A spin glass with local fields on the triangular lattice, repeating every 16 sites

The infinite triangular lattice consists of the integer points (x, y), with metric R² = x² + xy + y². Spins σ = ±1 have H = −Σ J σσ′ − Σ η σ, with bonds on the pairs at R² = 1. The couplings have periods (4,0) and (0,4). Counting x from 0 along each row, the rows y = 0 to 3 of a cell are abcd, efgh, ijkl, mnop. Two letters name a bond, which may cross into the next cell. Unless listed, J = 1 and η = 0.

Sample 1: J = −1 on bf, cf, dp, ij, il, lo, mn; η = −1 on f, m; η = 2 on j.
Sample 2: J = −1 on ad, an, bc, be, bf, bn, dg, dp, ij, lo; η = −1 on f, g, n; η = 1 on o; η = −2 on b, i, k; η = 2 on a, e, l, p.
Sample 3: J = −1 on dh, gh, jn, lo; η = −1 on j, l; η = 1 on d; η = −2 on c, e, i, k; η = 2 on a, f, m.
Sample 4: J = −1 on be, bn, cp, dm, dp, hk, jk, jn; η = 1 on f, k; η = −2 on i, n, p.

Bound each sample's ground-state energy per cell, E₀, over all configurations of the infinite lattice.

Per cell, E = −S + 2W, where S is the sum of the strengths |J| and |η|, and W is that sum over the broken (positive) terms. A loop with a negative product of J, or a path [a…b] with a negative product of J and its two end fields, must break one of these terms. If such loops and paths are weighted so that those through each term add to at most its strength, their total weight is at most W. Those tried here repeat no letter, paths have at most 6 terms, and loops must close in the infinite lattice.

Sample 1 has S = 52. Its shortest candidates have 3 terms ([fj], [jm], amn, bef, cdp, cfg, dmp, eil, fij, ijm, ilp, jmn, klo, lop), and the best weights give W ≥ 8. Breaking am, be, cf, dp, fj, il, jm, lo in every cell would pay for these, but gives abfe no break. Allowing up to 4, 5 terms (37, 86 candidates) gives 17/2, 9.
The certificate puts weight 1 on amn, bef, cfg, cdp, eil, ijm, klo, [fj], [jgdm]. So E₀ ≥ −52 + 2·9 = −34.
Setting σ = +1 on the whole cell breaks bf, cf, dp, ij, il, lo, mn, f, m (a single letter is a field), so W = 9 and E₀ = −34. The shortest loops and paths proved 89% of W. A ground state can break terms with spare strength only at zero density, and here these are ab, ad, ae, ah, bc, bn, bo, co, dh, eh, fi, gh, gk, hk, hl, ip, jk, jn, kn, lp, mp, no, op.

Sample 2 has S = 66. Its shortest candidates have 3 terms ([ab], [bf], [bn], [bo], [ef], [ei], [il], [ip], [kl], [ko], [lo], [no], abe, adh, adm, amn, bco, bno, cdg, cdp, dgh, dmp, fij, ijm, klo, lop), and the best weights give W ≥ 14. Breaking ab, ad, an, bo, dg, dp, ij, kl, ko, lo, f, i, n in every cell would pay for these, but gives [ahk] no break. Allowing up to 4 terms (109 candidates) gives 15.
The certificate puts weight 1 on amn, adh, bco, cdg, dmp, ijm, lop, [ab], [bn], [ei], [ef], [ip], [ko], [kl], [ghl]. So E₀ ≥ −66 + 2·15 = −36.
Setting σ = −1 only on b breaks ab, ad, an, bo, dg, dp, ij, lo, f, g, i, k, n, so W = 15 and E₀ = −36. The shortest loops and paths proved 93% of W. Strength is spare on ae, be, bf, cf, cp, eh, el, fg, fi, fj, gj, gk, hk, il, jk, jn, kn, no, a, p.

Sample 3 has S = 65. Its shortest candidates have 3 terms ([ae], [cd], [cf], [ef], [fi], [fj], [im], [jm], adh, ghk, jkn, jmn, klo, lop), and the best weights give W ≥ 10. Breaking ad, ae, cd, gh, im, jn, lo, f, j in every cell would pay for these, but gives ahdm no break. Allowing up to 4 terms (75 candidates) gives 11.
The certificate puts weight 1 on adh, ghk, jkn, lop, [ae], [cf], [cd], [fi], [im], [jm], [abe]. So E₀ ≥ −65 + 2·11 = −43.
Setting σ = −1 on the whole cell breaks dh, gh, jn, lo, a, d, f, m, so W = 11 and E₀ = −43. The shortest loops and paths proved 91% of W.

Sample 4 has S = 56. Its shortest candidates have 3 terms ([fi], [kn], abe, abn, adm, bef, bno, cop, ghk, gjk, hkl, jmn), and the best weights give W ≥ 9. Breaking ad, be, bn, co, fi, gj, hk, jm, kn in every cell would pay for these, but gives ahdm no break. Allowing up to 4 terms (42 candidates) gives 10.
The certificate puts weight 1 on gjk, hkl, [fi], [kn]; 1/2 on abn, abe, bno, bef, jmn, ahdm, adpm, admn, bcpo, colp, cdpo, [ijn]. So E₀ ≥ −56 + 2·10 = −36.
Setting σ = −1 on the whole cell breaks be, bn, cp, dm, dp, hk, jk, jn, f, k, so W = 10 and E₀ = −36. The shortest loops and paths proved 90% of W.

All this took 0.2 s, with the cell's loops and paths already listed.